The order of the levels of a hollow exponential well

In the continuum in three dimensions, H = −∇² + V(r) (ħ = 1, mass ½), with V(r) = −100r e^(−r). A level's label starts with its number of radial nodes plus one. In what order do the lowest levels come, and how short a proof does each step have?

Bounds are rounded outwards (lower ones down, upper ones up), and each staircase's heights away from the curve that it bounds, sometimes with an extra margin. Gaps between levels come from the printed numbers.

At a fixed energy ε, the reduced radial function obeys w″ = Qw, with Q = ℓ(ℓ + 1)/r² + (V − ε). By Sturm's theorem its zeros count the sector's levels below ε, and raising Q can only remove zeros. So a staircase above Q can prove that one level is below ε, and a staircase below Q that the next is above. The table lists consecutive levels from a validated integration, with the running number of states, not counting spin. It then gives the gap to the next level, between the middles of their intervals and relative to the lower one's binding energy, a separating ε, and the fewest steps found for the two staircases, with at most 60 each and round radii.

level | E between | states | gap | ε | steps
1s | −32.59 and −32.58 | 1 | 6.1% | −31.6 | 12 + 8
1p | −30.60 and −30.59 | 4 | 9.6% | −29 | 9 + 5
1d | −27.65 and −27.64 | 9 | 10% | −26 | 9 + 13
2s | −24.850 and −24.849 | 10 | 2.5% | – | none found
1f | −24.237 and −24.236 | 17 | 6.2% | −23.5 | 17 + 25
2p | −22.73 and −22.72 | 20 | 9.1% | −21.7 | 22 + 6
1g | −20.648 and −20.647 | 29 | 3.3% | −20.4 | 43 + 45
2d | −19.961 and −19.960 | 34 | 9.7% | −19 | 23 + 20
3s | −18.02 and −18.01 | 35 | – | – | –

Two of these pairs of staircases are written out below. On a step of height ±k², let a be k times its length. Then y = w′/w becomes k(y + k tanh a)/(k + y tanh a) for +k², and k(y − k tan a)/(k + y tan a) for −k². w starts at zero, and the last step adds a zero if it's entered with y < −k. A wall is an infinitely high step, which starts w at zero or ends the count. Each row gives the radius where a step ends, its height (proved in interval arithmetic), a, the new y and the zeros so far. The proof itself uses unrounded a and y.

For 1d < −26, Q = 6/r² + 26 − 100r e^(−r), and a staircase above Q must give at least one zero:
r | height | a | y | zeros
0.44 | wall | – | ∞ | 0
0.67 | 28.66 | 1.231 | 6.351 | 0
0.84 | 5.09 | 0.3835 | 3.536 | 0
1 | −1.76 | 0.2123 | 2.064 | 0
1.5 | −4.78 | 1.093 | −0.7648 | 0
1.7 | −2.97 | 0.3447 | −1.646 | 0
2 | 0.44 | 0.1990 | −2.955 | 0
2.55 | 7.02 | 1.457 | 813.1 | 1
∞ | 26.04 | – | k ≈ 5.103 | 1

For 2s > −26, Q = 26 − 100r e^(−r), and a staircase below Q must give at most one zero:
r | height | a | y | zeros
0.32 | 2.7 | 0.5258 | 3.408 | 0
0.45 | −2.7 | 0.2136 | 2.105 | 0
0.56 | −6 | 0.2694 | 1.154 | 0
0.7 | −8.8 | 0.4153 | −0.1313 | 0
1.35 | −10.8 | 2.136 | 4.750 | 1
1.5 | −9 | 0.4500 | 1.870 | 1
1.65 | −7.5 | 0.4108 | 0.5221 | 1
1.75 | −5.7 | 0.2387 | −0.05599 | 1
1.85 | −4.5 | 0.2121 | −0.5158 | 1
2 | −3.1 | 0.2641 | −1.077 | 1
2.15 | −1.1 | 0.1573 | −1.486 | 1
2.4 | 0.9 | 0.2372 | −1.991 | 1
∞ | 4.2 | – | k ≈ 2.049 | 1

For 2p < −21.7, Q = 2/r² + 21.7 − 100r e^(−r), and a staircase above Q must give at least two zeros:
r | height | a | y | zeros
0.165 | wall | – | ∞ | 0
0.3 | 81.2 | 1.216 | 10.75 | 0
0.41 | 21.7 | 0.5124 | 6.198 | 0
0.5 | 6.4 | 0.2277 | 4.369 | 0
0.58 | −0.6 | 0.06197 | 3.201 | 0
0.66 | −4.8 | 0.1753 | 2.234 | 0
0.73 | −7.8 | 0.1955 | 1.451 | 0
0.82 | −9.7 | 0.2803 | 0.4892 | 0
0.95 | −11.4 | 0.4389 | −1.026 | 0
1.25 | −12.8 | 1.073 | −16.14 | 0
1.65 | −9.2 | 1.213 | 1.832 | 1
1.75 | −8 | 0.2828 | 0.8499 | 1
1.85 | −6.8 | 0.2608 | 0.1417 | 1
1.95 | −5.5 | 0.2345 | −0.4126 | 1
2.05 | −4.2 | 0.2049 | −0.8753 | 1
2.15 | −2.9 | 0.1703 | −1.281 | 1
2.25 | −1.6 | 0.1265 | −1.655 | 1
2.4 | 0.3 | 0.08216 | −2.141 | 1
2.55 | 2.1 | 0.2174 | −2.677 | 1
2.85 | 5.5 | 0.7036 | −4.082 | 1
3.8 | 13.4 | 3.478 | 3.791 | 2
∞ | 21.8 | – | k ≈ 4.669 | 2

For 1g > −21.7, Q = 20/r² + 21.7 − 100r e^(−r), and a staircase below Q must give no zeros:
r | height | a | y | zeros
0.91 | 9.22 | 2.763 | 3.061 | 0
1.15 | 0.4 | 0.1518 | 1.825 | 0
1.85 | −2.89 | 1.190 | −0.6575 | 0
2.1 | −1.55 | 0.3112 | −1.275 | 0
2.4 | 0.51 | 0.2142 | −1.803 | 0
∞ | 3.39 | – | k ≈ 1.841 | 0